Smearing bounds for an electron gas

Point charges Z fill space on a rigid background of charge density −3/(4πr_s³), with Coulomb forces, in Hartree units. We bound the ground-state energy per particle, ε, at r_s = 0.8, 3, 50 and 80.

Species | Fixed share | Z | Mass | Statistics
A | 1 | 1 | 1 | Fermi, one flavour

Bounds are rounded outwards (lower ones down, upper ones up) unless marked "about". Gaps come from the printed numbers.

Following Lieb and Narnhofer, smear each charge over a radius R, with a share Q(y) of it within yR. By Newton's theorem that lowers the repulsion, and with the self-energies Z²α/R added the electrostatic energy is positive. Here α = (1 + ∫₀¹Q²/y² dy)/2. The background costs ZβR²/(2r_s³) more, with β = ∫₀¹y² dQ. The best R = r_s∛(Zα/β) bounds the potential energy by −cZ^(5/3)/r_s, where c = (3/2)∛(α²β).

(a) The density ∝ (1 + 5y²)(1 − y²)²/y² has Q = (35/32)y + (35/32)y³ − (63/32)y⁵ + (25/32)y⁷, so Q²/y² = 1225/1024 + (1225/512)y² − (3185/1024)y⁴ − (665/256)y⁶ + (5719/1024)y⁸ − (1575/512)y¹⁰ + (625/1024)y¹². Then 2α = 1 + 1225/1024 + 1225/1536 − 637/1024 − 95/256 + 5719/9216 − 1575/5632 + 625/13312 = 3074/1287, and β = 35/96 + 21/32 − 45/32 + 175/288 = 2/9. So ∛(α/β) = 1.752 and c ≤ 1.0228.

(b) The density ∝ y(1 + 4y³)(1 − y) has Q = (35/17)y⁴ − (28/17)y⁵ + (80/17)y⁷ − (70/17)y⁸, so Q²/y² = (1225/289)y⁶ − (1960/289)y⁷ + (784/289)y⁸ + (5600/289)y⁹ − (9380/289)y¹⁰ + (3920/289)y¹¹ + (6400/289)y¹² − (11200/289)y¹³ + (4900/289)y¹⁴. Then 2α = 1 + 175/289 − 245/289 + 784/2601 + 560/289 − 9380/3179 + 980/867 + 6400/3757 − 800/289 + 980/867 = 462065/371943, and β = 70/51 − 20/17 + 560/153 − 56/17 = 86/153. So ∛(α/β) = 1.034 and c ≤ 0.9013.

(c) The density ∝ y³(1 + 3y)(1 − y) has Q = (28/13)y⁶ + (48/13)y⁷ − (63/13)y⁸, so Q²/y² = (784/169)y¹⁰ + (2688/169)y¹¹ − (1224/169)y¹² − (6048/169)y¹³ + (3969/169)y¹⁴. Then 2α = 1 + 784/1859 + 224/169 − 1224/2197 − 432/169 + 1323/845 = 144944/120835, and β = 21/13 + 112/39 − 252/65 = 119/195. So ∛(α/β) = 0.9942 and c ≤ 0.9049.

The uniform ball has α = β = 3/5 and c = 9/10, the best of these. Ideal Fermi seas bound the kinetic energy by about 1.7540/r_s². From above, fermions take the best of a Fermi sea and a polarized determinant of Gaussians on a bcc lattice.

r_s | 0.8 | 3 | 50 | 80
ε ≥, (a) | 1.462 | −0.1461 | −0.01976 | −0.01252
ε ≥, (b) | 1.614 | −0.1056 | −0.01733 | −0.01100
ε ≥, (c) | 1.609 | −0.1068 | −0.01740 | −0.01104
ε ≥, uniform balls | 1.615 | −0.1052 | −0.01730 | −0.01098
ε ≤ | 2.020 (sea) | 0.0025 (sea) | −0.01366 (crystal) | −0.00909 (crystal)
best gap/(0.9/r_s) | 36% | 36% | 20% | 17%